Ground-state positivity for a Kitaev–Γ model on an open chain of five sites

Each site has a spin ½ with Pauli matrices X, Y, Z, and a string is a product of these. Without a trial state, bound ⟨O⟩ from below in every ground state, for
  (a) H = Z₁Z₂ + 4X₂X₃ + Z₃Z₄ + X₄X₅ − X₁Y₂ − Y₁X₂ + 2Y₂Z₃ + 2Z₂Y₃ − X₃Y₄ − Y₃X₄ + 2Y₄Z₅ + 2Z₄Y₅
    O = −Y₄Z₅
  (b) H = −X₁X₂ − Z₂Z₃ − X₃X₄ − Z₄Z₅ + Y₁Z₂ + Z₁Y₂ + X₂Y₃ + Y₂X₃ + Y₃Z₄ + Z₃Y₄ + X₄Y₅ + Y₄X₅
    O = Z₄Z₅

Lower bounds are rounded down. Percentages come from the rounded numbers as printed.

(a) No operator A can lower a ground state's energy E₀, so ⟨A†[H, A]⟩ = ⟨A†(H − E₀)A⟩ ≥ 0. Write Re for the Hermitian part. Squares have nonnegative means in any state. Take
  A₁ = 3X₄ − 2iY₄Y₅
    [H, A₁] = 6iZ₃Y₄ − 4Z₃X₄Y₅ − 8X₅ − 12iZ₄Z₅ + 6iX₃Z₄ − 4Y₃Z₄Y₅ + 12iY₄Y₅ − 8X₄
    Re(A₁†[H, A₁]) = −48 − 26Z₃Z₄ − 24Z₃Y₅ − 48X₄X₅ − 52Y₄Z₅ + 18X₃Y₄ + 8Y₃X₄ − 52Z₄Y₅
  A₂ = 10Y₅ + 5iY₄X₅ + 2iX₄Z₅ − 4Z₄
    [H, A₂] = 10Z₃X₄X₅ − 4Z₃Y₄Z₅ + 4iX₄Z₅ − 2Z₄ − 16Y₅ − 32iY₄X₅ − 4X₃Z₄Z₅ + 8iX₃X₄ + 10Y₃Z₄X₅ − 8iY₃Y₄
    Re(A₂†[H, A₂]) = −304 − 58Z₃Z₄ + 40Z₃Y₅ + 110X₄X₅ + 88Z₄Y₅ − 380Y₄Z₅ + 40X₃Y₄ + 32X₃Z₅ + 82Y₃X₄ − 80Y₃X₅
  A₃ = 4Y₄Z₅ + 7Y₃X₄ − 4Z₄Y₅ + 2iZ₃X₄Z₅ − 4X₃Z₅ + 10iY₃Z₄Z₅
    A₃†A₃ = 201 − 32X₄X₅ + 96Z₃Z₄ − 72X₃Y₄ − 96Y₃X₄ − 28X₃Z₅ + 140Y₄Z₅ + 80Y₃X₅
Let W = 5Re(A₁†[H, A₁]) + 3Re(A₂†[H, A₂]) + 3A₃†A₃, and compare it with O term by term:
operator | coefficient in W | in 980·O
Y₄Z₅ | 5·(−52) + 3·(−380) + 3·140 = −980 | −980
Z₃Z₄ | 5·(−26) + 3·(−58) + 3·96 = −16 | 0
Z₃Y₅ | 5·(−24) + 3·40 = 0 | 0
X₄X₅ | 5·(−48) + 3·110 + 3·(−32) = −6 | 0
X₃Y₄ | 5·18 + 3·40 + 3·(−72) = −6 | 0
Y₃X₄ | 5·8 + 3·82 + 3·(−96) = −2 | 0
Z₄Y₅ | 5·(−52) + 3·88 = 4 | 0
X₃Z₅ | 3·32 + 3·(−28) = 12 | 0
Y₃X₅ | 3·(−80) + 3·80 = 0 | 0
1 | 5·(−48) + 3·(−304) + 3·201 = −549 | 0
So 980·O = W + 549 + 16Z₃Z₄ + 6X₄X₅ + 6X₃Y₄ + 2Y₃X₄ − 4Z₄Y₅ − 12X₃Z₅. As ⟨W⟩ ≥ 0 and no string's mean exceeds 1 in size, ⟨O⟩ ≥ (549 − 16 − 6 − 6 − 2 − 4 − 12)/980 = 503/980 ≥ 0.5132.

Numerically (uncertified) the least mean is 0.988, of which the bound proves 52%.

(b) Take
  A₁ = 4Y₄Z₅ + 9iY₅ + 3Z₄X₅
    [H, A₁] = −8iX₃Z₄Z₅ + 6iX₃Y₄X₅ + 14iX₄ − 18Z₄X₅ − 14iY₅ − 8iY₃X₄Z₅ + 6iZ₃X₄X₅ − 18Y₄Z₅
    Re(A₁†[H, A₁]) = −252 + 50X₃X₄ − 48X₃Y₅ + 260Z₄Z₅ + 252X₄Y₅ − 260Y₄X₅ − 32Y₃Z₄ − 18Z₃Y₄
  A₂ = 4X₄Z₅ + 3Z₄Y₅ − 9iX₅
    [H, A₂] = 6iX₃Y₄Y₅ − 14iY₄ + 14iX₅ − 18Z₄Y₅ + 8iY₃Y₄Z₅ − 8iZ₃Z₄Z₅ + 6iZ₃X₄Y₅ − 18X₄Z₅
    Re(A₂†[H, A₂]) = −252 + 18X₃X₄ + 260Z₄Z₅ − 260X₄Y₅ + 252Y₄X₅ − 32Y₃Z₄ − 50Z₃Y₄ + 48Z₃X₅
  A₃ = 3X₄Y₅ − 3Y₄X₅ − 4iX₃Y₄Z₅ + 4iZ₃X₄Z₅
    A₃†A₃ = 50 − 18Z₄Z₅ − 24Z₃X₅ + 24X₃Y₅ + 32Y₃Z₄
Let W = Re(A₁†[H, A₁]) + Re(A₂†[H, A₂]) + 2A₃†A₃:
operator | in W | in 484·O
Z₄Z₅ | 260 + 260 + 2·(−18) = 484 | 484
X₃X₄ | 50 + 18 = 68 | 0
X₃Y₅ | −48 + 2·24 = 0 | 0
X₄Y₅ | 252 − 260 = −8 | 0
Y₄X₅ | −260 + 252 = −8 | 0
Y₃Z₄ | −32 − 32 + 2·32 = 0 | 0
Z₃Y₄ | −18 − 50 = −68 | 0
Z₃X₅ | 48 + 2·(−24) = 0 | 0
1 | −252 − 252 + 2·50 = −404 | 0
So 484·O = W + 404 − 68X₃X₄ + 8X₄Y₅ + 8Y₄X₅ + 68Z₃Y₄. Thus ⟨O⟩ ≥ (404 − 68 − 8 − 8 − 68)/484 = 63/121 ≥ 0.5206.

Numerically the least mean is 0.774, of which the bound proves 67%.